Freezing one spin at a time: a lower bound for a 12-site piece of the triangular lattice in the Hubbard model

The sites, with one orbital each, lie on a triangular grid:

   1   2   3
 4   5   6   7
   8   9  10
    11  12

The 24 nearest-neighbour bonds are 1–2–3, 4–5–6–7, 8–9–10, 11–12, 1–4, 1–5, 2–5, 2–6, 3–6, 3–7, 4–8, 5–8, 5–9, 6–9, 6–10, 7–10, 8–11, 9–11, 9–12 and 10–12. The Hamiltonian is H = −t Σ hᵢⱼ + U Σ nᵢ↑nᵢ↓, where hᵢⱼ = Σσ (c†ᵢσ cⱼσ + h.c.) hops along a bond. Here t = 1 and U = 8, so energies are in units of t.

We bound E₀, the lowest energy of this finite lattice model with 10 electrons, from below using only 12×12 matrices.

Bounds are rounded outwards (lower ones down, upper ones up), unless marked “about”. Gaps and percentages come from the printed numbers.

The one-electron levels are −4.372, −2.372 (twice), −0.373 (twice), 0, 1, 1.372, 1.537 (twice) and 2.208 (twice), so 10 free electrons close a shell below a gap of 0.373. Minimizing the one-body part and the interaction separately gives about −19.72. From above, the best determinant found, which breaks spin symmetry with |n↑ − n↓| up to 0.91, gives −8.575 and a Lanczos vector of spin 0 over 627,264 determinants gives E₀ ≤ −10.801, a correlation energy of 2.226.

Every multiplet has a state with five electrons of each spin. Write H = H↑ + H↓, where H↑ has the up spins' one-body terms and half of the interaction. The down electrons don't move in H↑ (a Falicov–Kimball model), so its minimum is found by freezing them on five sites, raising those by 4, and filling the lowest five levels. H↓ has the same minimum. There are 792 patterns, in 142 symmetry classes, and all were bounded in interval arithmetic in <0.01 s. These are the lowest eight and the highest two. A bond is cut if just one of its ends holds a frozen electron.

frozen on | equivalent patterns | bonds cut | moving electrons there | energy ≥
{2, 3, 4, 10, 11} | 6 | 15 | 0.40 | −6.0580
{2, 4, 7, 9, 11} | 6 | 17 | 0.43 | −6.0498
{2, 4, 5, 7, 9} | 6 | 16 | 0.48 | −6.0007
{3, 4, 5, 7, 9} | 6 | 15 | 0.46 | −5.9885
{2, 4, 7, 8, 9} | 6 | 16 | 0.44 | −5.9833
{1, 3, 4, 6, 9} | 6 | 15 | 0.44 | −5.9809
{2, 4, 5, 7, 11} | 6 | 15 | 0.45 | −5.9154
{1, 2, 7, 8, 9} | 6 | 16 | 0.41 | −5.9068
{1, 2, 4, 5, 8} | 3 | 6 | 0.41 | −5.0469
{2, 5, 6, 8, 10} | 3 | 14 | 0.56 | −4.9201

With {2, 3, 4, 10, 11} frozen, the filled levels are −3.668, −1.466, −1.313, −0.112 and 0.501, and the next is 1.564. Before rounding, the filled levels add up to the table's first energy, so E₀ ≥ 2×(−6.0580) = −12.1160. That closes 85% of the distance from −19.72 to the upper bound and leaves 59% of the correlation energy.

Nothing yet makes the frozen and the moving electrons share one density, as the two spins do at Sᶻ = 0 in any multiplet. Adding Σ wᵢ(nᵢ↑ − nᵢ↓) to H↑ and subtracting it from H↓ leaves H unchanged, and keeps the halves mirror images. A moving electron now pays wᵢ and a frozen one −wᵢ. The table gives mean densities per spin and site for the pattern above, each rounded on its own, and tuned values of w, with w₁ = 0.

equivalent sites | frozen | moving | trial state | w
1, 3, 4, 7, 11, 12 | 1/2 | 0.42 | 0.44 | 0
2, 8, 10 | 2/3 | 0.31 | 0.42 | 0.03
5, 6, 9 | 0 | 0.51 | 0.36 | 0.04

lowest patterns now | bonds cut | filled levels' sum ≥ | Σw over the pattern | energy ≥
{2, 4, 5, 7, 9} | 16 | −5.9293 | 0.11 | −6.0393
{2, 4, 7, 9, 11} | 17 | −5.9649 | 0.07 | −6.0349
{2, 3, 4, 10, 11} | 15 | −5.9688 | 0.06 | −6.0288
{2, 4, 7, 8, 9} | 16 | −5.9088 | 0.1 | −6.0088
{3, 4, 5, 7, 9} | 15 | −5.8967 | 0.08 | −5.9767
{1, 3, 4, 6, 9} | 15 | −5.8915 | 0.08 | −5.9715

So E₀ ≥ 2×(−6.0393) = −12.0786, and the gap shrinks by 3%, to 57% of the correlation energy. For other U and electron numbers N the same steps give:

U | N | a lowest pattern at w = 0 | bonds cut | E₀ ≥ | with tuned w | E₀ ≤ (determinant)
−4 | 10 | {2, 3, 4, 10, 11} | 15 | −31.851 | −31.648 | −29.094
0.5 | 10 | {4, 5, 6, 7, 9} | 14 | −18.884 | −18.723 | −18.651
2 | 10 | {4, 5, 6, 7, 9} | 14 | −16.768 | −16.490 | −15.474
4 | 10 | {2, 4, 5, 7, 9} | 16 | −14.618 | −14.503 | −12.086
16 | 10 | {2, 3, 4, 10, 11} | 15 | −10.138 | −9.870 | −6.067
8 | 4 | {1, 4} | 4 | −13.112 | −12.687 | −11.447
8 | 6 | {1, 7, 11} | 9 | −15.699 | −15.169 | −12.368
8 | 8 | {1, 3, 4, 11} | 10 | −14.821 | −14.424 | −11.006
8 | 12 | {1, 3, 5, 6, 8, 10} | 16 | −7.551 | −7.090 | −4.160
8 | 14 | {4, 5, 6, 7, 8, 9, 10} | 10 | 3.813 | 4.695 | 8.242
8 | 16 | {1, 2, 3, 4, 5, 6, 8, 9} | 7 | 19.061 | 19.880 | 22.398